LiH³⁺ at a bond length of 5 in a trap, lowest π state: a lower bound from the local energy, built term by term

An electron moves around two fixed nuclei on the z axis: A, of charge 3, at z = −2.5, and B, of charge 1, at z = 2.5. Its distances are a from A, b from B and r from the origin. A harmonic trap of frequency 1.5 is centred on the origin. E is the lowest level with angular momentum 1 about the z axis. In atomic units, without the constant Coulomb energy between A and B,
  H = −∇²/2 + V, with V = −3/a − 1/b + 9r²/8.
A large variational calculation gives E ≈ 2.20814 (computed). The task is to prove a lower bound without a basis set.

Use the prolate spheroidal coordinates λ = (a + b)/5 and μ = (a − b)/5, and let p = λ² − μ², so that λ ≥ 1, −1 ≤ μ ≤ 1 and V = 225(−1 + λ² + μ²)/32 − 8λ/(5p) + 4μ/(5p). The lowest state is unique and has no nodes beyond those that its symmetry forces, so it is χ times a function of λ and μ, where χ = x + iy. As ∇²χ = 0, ∇²(χf) = χΔf, where Δf = ∇²f + 2∇χ·∇f/χ. Then
  |∇λ|² = 4(λ² − 1)/(25p), |∇μ|² = 4(1 − μ²)/(25p), ∇λ·∇μ = 0, Δλ = 16λ/(25p), Δμ = −16μ/(25p).

The local energy of φ = χ exp(−S) is
  W = Hφ/φ = V + ΔS/2 − |∇S|²/2.
For any state ψ of this form, integration by parts gives ⟨ψ|H − W|ψ⟩ = ∫|∇ψ − ψ∇φ/φ|²/2 ≥ 0, so E ≥ inf W (Barta's inequality). Here S must be finite inside the region. It may have cusps, but no kink across a surface, which would add a delta function to W. W is concave in the coefficients of S, so optimizing them is a convex problem with one constraint for each configuration, and only a few constraints are active. Adding a multiple of f to S changes W at the rate Δf/2 − ∇S·∇f. It can raise the best bound by at most its coefficient times the sum of these rates, weighted by the active constraints' Lagrange multipliers. Limits are for ε → 0⁺. Where W diverges, the constraint is that its leading coefficient is not negative, and the rates are those of that coefficient. The rates use the printed coefficients. Multipliers and optimized values are only computed. The multipliers add up to 1, apart from those where W diverges, and negligible ones are left out. “Proved” means that W ≥ the bound, with its denominators cleared, was verified rigorously for all configurations by Bernstein subdivision. Proved bounds are rounded down, and the gaps and their percentages come from the bounds and E as printed.

Start with S = αλ + βμ, for which
  W = −2α²(λ² − 1)/(25p) − 2β²(1 − μ²)/(25p) + 225(−1 + λ² + μ²)/32 + 8(α − 5)λ/(25p) + 4(5 − 2β)μ/(25p).
With β = 0.09 and α = 11, E ≥ 1.52 is proved, which leaves a gap of 0.69 to the computed E.
At the optimum, the active constraint is:
  (1) λ = 1.098, μ = −0.05 (2.6 from A): multiplier 1

Each new term comes from a scan of simple ones, with constants sized from the variational wave function. Every candidate in turn is added, with all the coefficients roughly optimized, and one is picked by how much of the gap it closes, with a penalty for a long Δf. The other candidates shown are sampled afterwards, favouring those that gain, but leaving out any that beat it or nearly tie. Pairs of the candidates shown are tried too, though some may be skipped. A pair is kept only if it looks clearly better than those tried that include the term picked and have no tiny coefficient. The search also tries dropping a term that it added earlier, or changing any constant in it. These tries are reported only when they are adopted.

Round 1. About 60 candidates are tried for a term γf, including these:
  f = μ²/λ², Δf = 8(1/λ² − 3μ²/λ⁴ − 6μ²/λ²)/(25p).
  f = 1/λ, Δf = −8(1/λ³ + 1/λ)/(25p).
  f = ln(4 − μ), Δf = (16μ/(4 − μ) − 4(1 − μ²)/(4 − μ)²)/(25p).
  f = ln(4 + μ), Δf = (4(μ² − 1)/(4 + μ)² − 16μ/(4 + μ))/(25p).
  f = μ⁴, Δf = 16(3μ² − 7μ⁴)/(25p).
  f = ln(2 − μ), Δf = (16μ/(2 − μ) − 4(1 − μ²)/(2 − μ)²)/(25p).
  f = ln(0.2 + μ²), Δf = (8(1 − 5μ²)/(0.2 + μ²) + 16(μ⁴ − μ²)/(0.2 + μ²)²)/(25p).
With all the coefficients optimized again:
  f | rate at (1) | best γ | bound
  μ²/λ² | 0.11 | 0.91 | 1.63
  1/λ | 0.028 | 5.1 | 1.63
  ln(4 − μ) | −0.0044 | −59 | 1.75
  ln(4 + μ) | −0.0039 | −33 | 1.66
  μ⁴ | 0.0020 | no gain (meaning under about 1% of what is left to gain)
  ln(2 − μ) | −0.016 | −14 | 1.75
  ln(0.2 + μ²) | 0.64 | 0.76 | 1.90
Keep ln(0.2 + μ²), so that S = αλ + βμ + γ ln(0.2 + μ²).
With γ = 0.8, β = 0.6 and α = 10.6, E ≥ 1.9 is proved, which leaves a gap of 0.31.
At the optimum, the active constraints are:
  (1) λ = 1.1, μ = −0.22 (2.2 from A): multiplier 0.66
  (2) λ = 1.1, μ = 0.19 (2.3 from B): multiplier 0.34

Round 2. About 55 candidates are tried for a term δf, including these:
  f = λμ³, Δf = 8λ(3μ − 7μ³)/(25p).
  f = μ/(0.3 + λ), Δf = (−16μ/(0.3 + λ) − 16λμ/(0.3 + λ)² + 8μ(λ² − 1)/(0.3 + λ)³)/(25p).
  f = 1/(3 + λ + μ), Δf = (16(μ − λ)/(3 + λ + μ)² + 8(λ² − μ²)/(3 + λ + μ)³)/(25p).
  f = 1/(3 + λ − μ), Δf = (8(λ² − μ²)/(3 + λ − μ)³ − 16(λ + μ)/(3 + λ − μ)²)/(25p).
  f = λ², Δf = 8(5λ² − 1)/(25p).
  f = 1/(1 + λ + μ), Δf = (16(μ − λ)/(1 + λ + μ)² + 8(λ² − μ²)/(1 + λ + μ)³)/(25p).
The rates are left out, because not all their weighted sums are reliable.
With all the coefficients optimized again:
  f | best δ | bound
  λμ³ | −0.40 | 1.91
  μ/(0.3 + λ) | no gain
  1/(3 + λ + μ) | 25 | 1.93
  1/(3 + λ − μ) | 58 | 1.94
  λ² | 4.5 | 2.03
  1/(1 + λ + μ) | 1.6 | 1.92
Keep λ², so that S = αλ + βμ + γ ln(0.2 + μ²) + δλ².
With δ = 4.5, γ = 0.8, β = 0.6 and α = 1, E ≥ 2.026 is proved, which leaves a gap of 0.18.
At the optimum, the active constraints are:
  (1) λ = 1.128, μ = 0.19 (2.3 from B): multiplier 0.37
  (2) λ = 1, μ = −0.22 (between A and B, 2.0 from A): multiplier 0.28
  (3) λ = 1.154, μ = −0.22 (2.3 from A): multiplier 0.27
  (4) λ = 1.128, μ = −0.22 (2.3 from A): multiplier 0.08
Constraint (2) lies on λ = 1, where
  W = 225μ²/32 + 8(α + 2δ − 5)/(25(1 − μ²)) + 4(5 − 2β)μ/(25(1 − μ²)) − 16γμ²/(25(1 − μ²)(0.2 + μ²)) + 4γ/(25(0.2 + μ²)) − 8γμ²/(25(0.2 + μ²)²) − 2(β + 2γμ/(0.2 + μ²))²/25.

Round 3. Try other constants in the term ln(0.2 + μ²), written as ln(k + μ²):
  k = 0.03: 1.768
  k = 0.1: 1.939
  k = 0.5: 2.125
  k = 1: 2.054
Keep k = 0.5, so that S = αλ + βμ + γ ln(0.5 + μ²) + δλ².
With δ = 4.55, γ = 2, β = 0.56 and α = 0.82, E ≥ 2.123 is proved, which leaves a gap of 0.085.
At the optimum, the active constraints are:
  (1) λ = 1.136, μ = 0.2 (2.3 from B): multiplier 0.429
  (2) λ = 1, μ = −0.23 (between A and B, 1.9 from A): multiplier 0.29
  (3) λ = 1.145, μ = −0.23 (2.3 from A): multiplier 0.28
  (4) λ = 1.122, μ = −0.23 (2.2 from A): multiplier 0.001

Round 4. About 50 candidates are tried for a term ηf, including these:
  f = μ⁶, Δf = 24(5μ⁴ − 9μ⁶)/(25p).
  f = ln(3 + λ + μ), Δf = (16(λ − μ)/(3 + λ + μ) + 4(μ² − λ²)/(3 + λ + μ)²)/(25p).
  f = ln(0.05 + μ²), Δf = (8(1 − 5μ²)/(0.05 + μ²) + 16(μ⁴ − μ²)/(0.05 + μ²)²)/(25p).
  f = λμ, Δf = 0.
Two more from the sample are left out, because their weighted sums of rates are unreliable.
With all the coefficients optimized again:
  f | rates at (1), (2), (3), (4) | weighted sum | best η | bound
  μ⁶ | 0.0024, 0.0057, 0.0043, 0.0045 | 0.0039 | no gain
  ln(3 + λ + μ) | −0.102, 0.151, 0.00452, 0.0252 | 0.0013 | no gain
  ln(0.05 + μ²) | −1.2, −1.2, −0.89, −0.93 | −1.1 | −0.035 | 2.157
  λμ | −0.37, 0.18, 0.25, 0.24 | −0.036 | no gain
Keep ln(0.05 + μ²), so that S = αλ + βμ + γ ln(0.5 + μ²) + δλ² + η ln(0.05 + μ²).
With η = −0.035, δ = 4.56, γ = 2.27, β = 0.56 and α = 0.78, E ≥ 2.155 is proved, which leaves a gap of 0.053.

So far, S = 0.78λ + 0.56μ + 2.27 ln(0.5 + μ²) + 4.56λ² − 0.035 ln(0.05 + μ²)
gives E ≥ 2.155. The gap is 7.7% of the first one. Optimized, all the terms give 2.157, and leaving out one that was added earlier would give:
  without ln(0.5 + μ²): 1.84
  without λ²: 2.01

The search went further. Those steps are left out, as each gained little or was not proved, but they did lead to a better bound. The best one proved is E ≥ 2.159, which leaves a gap of 0.049, and comes from
  S = 0.78λ + 0.56μ + 2.28 ln(0.5 + μ²) + 4.56λ² − 0.049 ln(0.05 + μ²) + 0.006 ln(0.02 + μ²).